Two unequal rooms joined by two doors

The hard box 0 < x < 10, 0 < y < 6 has a thin hard wall at x = 6, open for 1 < y < 2 and 3 < y < 5. Bound the lowest levels of the continuum −∇².

Bounds, including those on the lowest level's shift, are rounded outwards (lower ones down, upper ones up). Gaps, percentages and the shift come from the printed numbers.

Without the wall, the first levels are 17π²/450 = 0.3729 and 61π²/900 = 0.6689. With the doors shut, the first is π²/18 = 0.548311. At energy E, the mode sin qy with q = mπ/6 has κ = √(q² − E), and with unit value at the wall and zero at both ends, its slope drops there by D = κ(coth 6κ + coth 4κ).

Weinstein's method lowers the levels by relaxing ψ = 0 on the wall to the single condition ∫gψ dy = 0. Take g = 1 on (0, 0.75), 5 on (0.75, 1), 8 on (2, 2.25), 5 on (2.25, 2.75), 12 on (2.75, 3), 8 on (5, 5.25) and 1 on (5.25, 6), so that G = ∫g sin qy dy = [1 + 4 cos(3q/4) − 5 cos(q) + 8 cos(2q) − 3 cos(9q/4) + 7 cos(11q/4) − 12 cos(3q) + 8 cos(5q) − 7 cos(21q/4) − cos(6q)]/q. At E = 0.518:

m | κ | D | G | G²/D ≤
1 | 0.493806i | −2.9443 | 8.9190 | −27.01
2 | 0.7607 | 1.525 | 2.615 | 4.49
3 | 1.396 | 2.792 | −1.081 | 0.42
4 | 1.967 | 3.934 | −5.461 | 7.59
5 | 2.517 | 5.034 | 5.553 | 6.13
6 | 3.058 | 6.116 | 3.836 | 2.41
7 | 3.594 | 7.188 | 0.734 | 0.08
8 | 4.1265 | 8.253 | −1.910 | 0.45
9 | 4.657 | 9.314 | −1.814 | 0.36
10 | 5.186 | 10.37 | 1.468 | 0.21

The later terms add at most 4.29, for a total of at most −0.58. A negative total means that the constraint removes the one level below E, so λ₁ ≥ 0.518. From above, let ψ solve −∇²ψ = Eψ in each room. Across the doors it is piecewise linear, with 0 at the ends and 3 at 1.5, 6 at 3.5, 6 at 4 and 5 at 4.5. Its transform is F = [−6 sin(q) + 12 sin(3q/2) − 6 sin(2q) − 12 sin(3q) + 12 sin(7q/2) + 2 sin(4q) + 8 sin(9q/2) − 10 sin(5q)]/q². At E = 0.526:

m | κ | D | F | F²D ≤
1 | 0.50184i | −4.056 | 8.277 | −277.8
2 | 0.7554 | 1.515 | −4.983 | 37.7
3 | 1.3933 | 2.787 | 0.671 | 1.3
4 | 1.965 | 3.930 | 4.738 | 88.3
5 | 2.5155 | 5.031 | −4.023 | 81.5
6 | 3.0567 | 6.113 | −1.621 | 16.1
7 | 3.5927 | 7.185 | 0.409 | 1.3
9 | 4.656 | 9.312 | 0.435 | 1.8
10 | 5.186 | 10.37 | 0.053 | 0.1
11 | 5.714 | 11.43 | 1.483 | 25.2

The modes that the table skips have F = 0. The later terms add at most 22.4, for a total of at most −2.1. This has the sign of ∫|∇ψ|² − Eψ², so λ₁ ≤ 0.526. With several functions of each kind the sums become matrices, whose negative eigenvalues count the levels. The first row below starts afresh, with a constant g on each piece of wall and a single hat function in each door, and later rows subdivide these, most finely near the wall's tips.

functions g, ψ | λ₁ | λ₂ | λ₃ | λ₄ | λ₁'s gap/shift | time
3, 2 | 0.513 to 0.530 | 0.791 to 0.832 | 1.236 to 1.290 | 1.339 to 1.360 | 62% | 0.1 s
10, 8 | 0.5188 to 0.5234 | 0.803 to 0.815 | 1.258 to 1.270 | 1.350 to 1.356 | 17% | 0.1 s
20, 16 | 0.5204 to 0.5217 | 0.8077 to 0.8105 | 1.262 to 1.266 | 1.352 to 1.354 | 4.8% | 0.2 s
44, 36 | 0.520985 to 0.521081 | 0.8089 to 0.8092 | 1.263 to 1.264 | 1.352 to 1.353 | 0.35% | 0.5 s

The shift of λ₁ from the shut room is 0.02723 to 0.02733, and the table divides by the first. That is 16% of what removing the wall would give, with 50% of it open.